Hydrogen in a hard sphere with an electric field and a magnetic field

In atomic units and without spin, H = ½(p + A)² − 1/r + 0.2z, with A = 0.25(−y, x, 0), in the continuum ball r < 4, with ψ = 0 at its wall. Enclose E, the lowest level with L_z = −2. Levels are counted within that sector.

Bounds are rounded outwards (lower ones and floors down, upper ones up). Gaps come from the printed numbers.

Split off U = 0.2z + 0.03125(x² + y²), which is at least −0.8 in the ball. The rest, including 0.25L_z, separates, and local energies bound its first levels:
level | orbital | at least | with U = −0.8
1 | 3d | 0.1213 | −0.6787
2 | 4f | 0.6430 | −0.1570
3 | 5g | 1.2299 | 0.4299
4 | 4d | 1.5684 | 0.7684
5 | 6h | 1.8869 | 1.0869

Try f = r²(4 − r)Y(2, −2), where Y(ℓ, m) are normalized spherical harmonics with Condon–Shortley signs.
  zY(2, −2) = r[(√7/7)Y(3, −2)], and ⟨r⟩ = 14/5.
  (x² + y²)Y(2, −2) = r²[(6/7)Y(2, −2) − (2√3/21)Y(4, −2)], and ⟨r²⟩ = 448/55.
With ⟨½p²⟩ = 9/8 and ⟨1/r⟩ = 3/8, E ≤ 1.125 − 0.375 − 0.5 + 12/55 ≤ 0.4682, and the variance is 0.7120. Temple's bound E ≥ ⟨H⟩ − variance/(ρ − ⟨H⟩) needs a floor ρ under level 2 but above ⟨H⟩, and −0.1570 is too low.

To raise it, replace U by sU − 0.8(1 − s), so that every level rises with s. A floor ρ for one level then stays valid at larger s. There, each negative root of (H − ρ)v = μ(H − ρ)²v in a basis gives a floor ρ + 1/μ for one of the levels below (Lehmann). With 105 polynomials, and each s chosen beforehand from their Ritz values:
s | floor used | new floors, from level 1 | seconds, given the matrices
0.3 | 1.0869 for level 5 | −0.3926, 0.1271, 0.7145, 1.0537 | 0.005
0.6 | 1.0537 for level 4 | −0.1211, 0.4050, 0.9965 | 0.006
1 | 0.9965 for level 3 | 0.2183, 0.7659 | 0.005
With ρ = 0.7659 as the floor for level 2, the single function f gives E ≥ 0.46818 − 0.7120/0.2977 ≥ −2.0. Four orthogonal functions, each normalized, do better:
function | row of H | row of H² | coefficient
r²(4 − r)Y(2, −2) | 0.4682, 0.5765, 0.2157, 0 | 0.93118, 3.09581, 0.36783, 0.32291 | 20
r²(4 − r)(r − 14/5)Y(2, −2) | 0.5765, 2.2470, 0.0781, 0.1875 | 3.09581, 12.33903, 0.54797, 1.29327 | −5
r³(4 − r)Y(3, −2) | 0.2157, 0.0781, 1.0673, 0.8378 | 0.36783, 0.54797, 2.91223, 7.72347 | −4
r³(4 − r)(r − 3)Y(3, −2) | 0, 0.1875, 0.8378, 3.4583 | 0.32291, 1.29327, 7.72347, 28.83636 | 1
That mixture has ⟨H⟩ ≈ 108.7247/442 ≈ 0.24598, ⟨H²⟩ ≈ 38.47973/442 ≈ 0.087058 and variance 0.02655, so 0.194 ≤ E ≤ 0.246.

Lehmann's lower bound is Temple's for the best mixture. Here it and Ritz's upper bound use polynomials in r, x, y and z that vanish at the wall, and Δ ≈ 0.548 is the distance to level 2.
degree | functions | Lehmann from 0.7659 | Ritz | gap/Δ | seconds, given the matrices
3 | 1 | −2.0 | 0.5 | 4.6 | 0.003
4 | 3 | 0.186 | 0.256 | 0.13 | 0.004
5 | 6 | 0.2140 | 0.2238 | 0.018 | 0.004
6 | 10 | 0.2176 | 0.2189 | 0.0024 | 0.004
7 | 15 | 0.218274 | 0.218347 | 1.3e-4 | 0.004
9 | 28 | 0.2183027 | 0.2183042 | 2.7e-6 | 0.004
11 | 45 | 0.2183040420 | 0.2183040497 | 1.4e-8 | 0.005
The first floor, −0.1570, is below E itself.

The best function has ⟨z⟩ ≈ −0.728 (f has 0) and ⟨x² + y²⟩ ≈ 5.19 (f has 6.98), and its largest weights are 0.8631 on Y(2, −2), 0.1246 on Y(3, −2), 0.0115 on Y(4, −2), 6.8e-4 on Y(5, −2) and 3.0e-5 on Y(6, −2) (uncertified).

Scaling the applied fields:
factor | steps in s | level 2's floor before | after | lower | upper
0.1 | 1 | 1.0130 | 1.0943 | 0.572404 | 0.572405
0.3 | 1 | 0.7530 | 1.0043 | 0.480730 | 0.480731
0.7 | 2 | 0.2330 | 0.8540 | 0.320784 | 0.320785
1 | 3 | −0.1570 | 0.7659 | 0.218304 | 0.218305
1.3 | 4 | −0.5470 | 0.6967 | 0.126977 | 0.126978